Gap of a valence-bond solid of spins 3/2, 1 and 2

An infinite chain repeats the sites A, B, C, D, E, F, of spins 3/2, 1, 3/2, 3/2, 3/2, 2. H = Σhᵢ has P(5/2) on AB, P(5/2) on BC, P(2) + 3P(3) on CD, P(3) on DE, P(5/2) + 3P(7/2) on EF and P(5/2) + 3P(7/2) on FA, where P(J) projects two neighbours on total spin J. Bound the bulk gap Δ.

All bounds are rounded outwards (lower ones down, upper ones up). The percentage width comes from the printed bounds, as does the percentage after “at least”, which is rounded down.

The ground state Ω has n = 1, 1, 2, 1, 2, 2 spin-½ singlets on AB, BC, CD, DE, EF, FA, which caps J at 3/2, 3/2, 1, 2, 3/2, 3/2, and is unique by the AKLT argument. With x = Sᵢ·Sᵢ₊₁:
AB, BC: J = 1/2, 3/2, 5/2 has x = −5/2, −1, 3/2, so h = (2x + 5)(x + 1)/20
CD: J = 0, 1, 2, 3 has x = −15/4, −11/4, −3/4, 9/4, so h = −(4x + 15)(4x + 11)(4x − 27)/2880
DE: J = 0, 1, 2, 3 has x = −15/4, −11/4, −3/4, 9/4, so h = (4x + 15)(4x + 11)(4x + 3)/5760
EF, FA: J = 1/2, 3/2, 5/2, 7/2 has x = −9/2, −3, −1/2, 3, so h = −(2x + 9)(x + 3)(x − 10)/210

Upper bounds. The single mode ΣuᵢSᵢᶻΩ is orthogonal to Ω. Sᵢᶻ raises a bond's total spin J by at most 1, so the bond costs K|uᵢ − uᵢ₊₁|², with K the product of the top J's probability, the mean squared matrix element and the first penalty. Correlations are ⟨SᵢᶻSⱼᶻ⟩ = (Sᵢ+1)(Sⱼ+1)/3 times −n/(n+2) for each bond between.
bond | J: probability | squared element | K | −n/(n+2)
AB | 1/2: 4/9, 3/2: 5/9 | 3/2 → 5/2: 3/10 | 1/6 | −1/3
BC | 1/2: 4/9, 3/2: 5/9 | 3/2 → 5/2: 3/10 | 1/6 | −1/3
CD | 0: 3/8, 1: 5/8 | 1 → 2: 2/3 | 5/12 | −1/2
DE | 0: 1/6, 1: 5/12, 2: 5/12 | 2 → 3: 7/20 | 7/48 | −1/3
EF | 1/2: 1/2, 3/2: 1/2 | 3/2 → 5/2: 7/10 | 7/20 | −1/2
FA | 1/2: 1/2, 3/2: 1/2 | 3/2 → 5/2: 7/10 | 7/20 | −1/2
For uᵢ = (−1)ⁱ a cell has energy 383/60 and squared norm 3295/129, so Δ ≤ 0.250. Multiplying uᵢ by 3, 3, 1, 3, 4, 2 on A, B, C, D, E, F changes these to 10519/240 and 463207/2580, so Δ ≤ 0.245. Optimizing a plane wave that alters Ω's matrix-product tensors on 1, 2, 3 sites (22, 81, 296 parameters, 0.2 s) gives Δ ≤ 0.243, 0.2147, 0.2136 at a phase per cell of 0. On 2 sites, waves with Sᶻ = 0, 1, 2 give 0.2147, 0.2147, 0.589.

On three sites the penalized spins of the two bonds overlap by 6j symbols. The lowest sectors of h₁ + h₂ with several states in which both bonds can be penalized:
sites | total spin | bond spins | overlaps | least nonzero level
ABC | 1 | 5/2 × 5/2 | [[1/10]] | 9/10
ABC | 2 | 5/2 × 5/2 | [[3/10]] | 7/10
ABC | 3 | 5/2 × 5/2 | [[3/5]] | 2/5
BCD | 1 | 5/2 × 2 | [[√5/10]] | 20E² − 40E + 19 = 0, E = (10 − √5)/10
BCD | 2 | 5/2 × 2,3 | [[√35/10,√2/10]] | 100E³ − 500E² + 659E − 189 = 0, E = 0.3968
BCD | 3 | 5/2 × 2,3 | [[2√5/5,√5/5]] | 5E² − 25E + 28 = 0, E = (25 − √65)/10
CDE | 3/2 | 2,3 × 3 | [[√35/20], [1/20]] | 200E³ − 1000E² + 1381E − 546 = 0, E = 0.7026
CDE | 5/2 | 2,3 × 3 | [[√10/5], [1/5]] | 25E³ − 125E² + 162E − 42 = 0, E = 0.3445
CDE | 7/2 | 2,3 × 3 | [[√3/2], [1/2]] | 2E² − 10E + 11 = 0, E = (5 − √3)/2
DEF | 1 | 3 × 5/2 | [[√2/10]] | 50E² − 100E + 49 = 0, E = (10 − √2)/10
DEF | 2 | 3 × 5/2,7/2 | [[3√21/35,√7/35]] | 175E³ − 875E² + 1195E − 441 = 0, E = 0.6036
DEF | 3 | 3 × 5/2,7/2 | [[9√7/35,√70/35]] | 175E³ − 875E² + 1114E − 252 = 0, E = 0.2873
EFA | 1 | 5/2 × 5/2 | [[3/10]] | 7/10
EFA | 2 | 5/2,7/2 × 5/2,7/2 | [[47/70,4√3/35], [4√3/35,1/35]] | (350E² − 1135E + 294)(350E² − 1665E + 1764) = 0, E = 0.2839
EFA | 3 | 5/2,7/2 × 5/2,7/2 | [[23/35,6√10/35], [6√10/35,1/7]] | (35E − 102)(35E² − 178E + 168) = 0, E = (89 − √2041)/35
FAB | 3/2 | 5/2 × 5/2 | [[3/10]] | 7/10
FAB | 5/2 | 5/2,7/2 × 5/2 | [[6√14/35], [1/√35]] | 175E³ − 875E² + 1138E − 294 = 0, E = 0.3422
FAB | 7/2 | 5/2,7/2 × 5/2 | [[3√105/35], [2√70/35]] | 35E² − 175E + 194 = 0, E = 1.659
Over all sectors, listed or not, the nonzero levels are at least 2/5 on ABC; 0.3967 on BCD; 0.3445 on CDE; 0.2873 on DEF; 0.2838 on EFA; 0.3422 on FAB. As H² ≥ Σ(hᵢ + hᵢ₊₁)² − Σhᵢ², and h² is at most its largest weight times h, H² ≥ γH holds with γ, set by EF, equal to 0.2873 + 0.2838 − 3, which is not positive.

Lower bounds. Let εₘ be the least nonzero level of m consecutive terms with open ends. Terms more than 1 apart commute, so their products are ≥ 0, and ‖h‖ ≤ 3. Squaring the block and adding its translates, as Knabe did, then gives Δ ≥ (mεₘ − 3)/(m − 1), which no length below makes positive. More flexibly, a semidefinite program makes Σᵢⱼhᵢhⱼ/(m − |i − j|) − γΣhᵢ/m + Y⊗1 − 1⊗Y ≥ 0 on the block, where Y acts on the excited states of m − 1 terms, within each total spin. Over all translates Y cancels and only distant products are missing, so H² ≥ γH and Δ ≥ γ.
m | largest matrix | εₘ ≥ | its total spin and sites | unknowns in Y | γ | seconds
2 | 4 | 0.2838 | 2, EFA | 9 | fails (≈ −0.35) | 0.04
3 | 12 | 0.2590 | 3/2, DEFA | 96 | 0.135 | 0.2
4 | 40 | 0.2306 | 5/2, DEFAB | 1030 | 0.2086 | 0.9
5 | 110 | 0.2334 | 1, DEFABC | – | not run | 0.2
6 | 451 | 0.2283 | 2, BCDEFAB | – | not run | 2

What mattered at m = 4. Each version of that inequality is limited by a worst block state (uncertified), whose products at distance 0, 1, … add up to about the best γ, in units of its energy. With Y = 0 it has 17, 39, 32, 12% of its energy on successive terms, whereas Y forces equal shares, on average over where the block starts.
version | % of its energy in the leading parts of h | products by distance | γ
Y = 0 | EF(5/2): 38, FA(5/2): 32, DE(3): 17, AB(5/2): 12, the rest: 1 | 1.0194, −1.1277, 0.1303, 0.0010 | 0.0230
no products beyond distance 1 | EF(5/2): 26, FA(5/2): 23, DE(3): 20, AB(5/2): 12, the rest: 19 | 1.027, −1.047 | none
full | EF(5/2): 26, FA(5/2): 24, DE(3): 18, AB(5/2): 12, the rest: 20 | 1.014, −0.911, 0.103, 0.002 | 0.2086

So 0.2086 ≤ Δ ≤ 0.2136, a width of 2.3% of the upper bound. The bound from the best explicit u above is too high by at least 14%.